One qubit and one mode with tilted coupling

With Pauli matrices X, Y, Z and an untruncated oscillator a, in units of a's quantum,
H = 1.5Z + a†a + (0.6X + 0.3Z)(a + a†).
Bound the ground energy E from below, by sums of squares and by constraints on the ground state's moments.

Bounds are rounded outwards (lower ones down, upper ones up). Gaps and percentages come from the printed numbers, unless stated otherwise.

H is real. A Ritz state with up to 8 quanta gives E ≤ −1.70901408, which is S ≈ 0.209 below the uncoupled level at −1.500. Dropping the square A†A with A = 0.6X + 0.3Z + a leaves −0.45 + 1.5Z, so E ≥ −1.9500, a gap of 1.2 S.

Any other squares A†A may be dropped too, if what remains acts on the qubit alone. Letting A combine a, a† and qubit operators of the same symmetry gives −1.7184, closing 96% of that gap. Further terms in A, the best pair first, with the runners-up in brackets:
Xa and Xa†: −1.70923, 99.9% closed (in their place, the pair with Za would reach about −1.71500 and that with iYa −1.71837).

Pruned and rounded, such a certificate is H = R + Σ Qᵢⱼvᵢ†vⱼ, with Q positive semidefinite and given by its lower triangle:
v = (1, X, iY, Z, a, a†, Xa),
Q = [0.09; 0, 0.761; −0.069, −0.709, 0.738; 0.041, 0.004, 0, 0.08; 0, 0.204, −0.095, 0.159, 0.471; 0, 0.191, −0.19, −0.018, 0, 0.055; 0.205, 0, −0.159, 0.095, 0, 0, 0.474].
Expanding reproduces H's terms with oscillators, here up to adjoints:
Xa: 0.205 + 0.204 + 0.191 = 0.6
Za: 0.159 + 0.159 − 0.018 = 0.3
a†a: 0.471 + 0.055 + 0.474 = 1
iYa: 0.095 − 0.19 + 0.095 = 0
What remains is R = −1.724, so E ≥ −1.724. This short version closes 94% of the first gap.

Allowing every A that is linear in the oscillator is the same as minimizing ⟨H⟩ over moments of degree 2 with all ⟨A†A⟩ ≥ 0, and gives −1.70921. An eigenstate also has ⟨[H, O]⟩ = 0, which that optimum violates. For example, with shares from unrounded bounds:
[H, Za] = −0.3 − 0.6iY − Za − 1.2i(Ya² + Ya†a) has the mean 0.0039. Imposed alone, it closes 4.8% of what is left.
[H, iYa] = 0.3X − 0.6Z + 3Xa − iYa + 0.6(Xa² + Xa†a) − 1.2(Za² + Za†a) has the mean 0.0039. Imposed alone, it closes under 1% of what is left.
[H, Xa] = −0.6 + 0.3iY − Xa + 3iYa + 0.6i(Ya² + Ya†a) has the mean −2.2e-4. Imposed alone, it closes under 1% of what is left.
A ground state has ⟨O†[H, O]⟩ ≥ 0 as well, since O cannot lower its energy. One case limits the fourth moment:
O = a²: ⟨1.2Xa†²a + 0.6Za†²a + 2a†²a²⟩ ≤ 0.

In the table O runs over the products whose commutator fits the degree, and ⟨Oᵢ†[H, Oⱼ]⟩ is a positive matrix.
constraints | moments | lower bound | gap/S | time
degree 2: squares | 13 | −1.70921 | 9.4e-4 | 10 ms
and [H, O] | 13 | −1.70912 | 5.1e-4 | 20 ms
and O†[H, O] | 13 | −1.70912 | 5.1e-4 | 20 ms
degree 4: squares alone | 32 | −1.70921 | 9.4e-4 | 30 ms
and O†[H, O] for O = a² | 32 | −1.7090234 | 4.5e-5 | 30 ms
and [H, O] | 32 | −1.7090193 | 2.5e-5 | 30 ms
and O†[H, O] | 32 | −1.70901410 | 9.6e-8 | 30 ms
Squares of degree 4 alone gain nothing, as their quartic terms cannot cancel. The solver's residuals are bounded with the ground state's ‖aᵏψ‖ ≤ 0.9ᵏ, which follows from taking those powers for O. Maximizing ⟨H⟩ under the last row's constraints gives E ≤ −1.7090140 with no trial state.

With ⟨H⟩ held below the Ritz bound, the sixth row encloses these moments of the equal mixture of ground states:
moment | first row's optimum (uncertified) | proved
⟨Z⟩ | −0.944 | [−0.9440, −0.9439]
⟨Xa⟩ | −0.219 | [−0.2185, −0.2183]
⟨Za⟩ | −0.367 | [−0.3672, −0.3671]
⟨a²⟩ | 0.242 | [0.2411, 0.2412]
⟨a†a⟩ | 0.190 | [0.1892, 0.1893]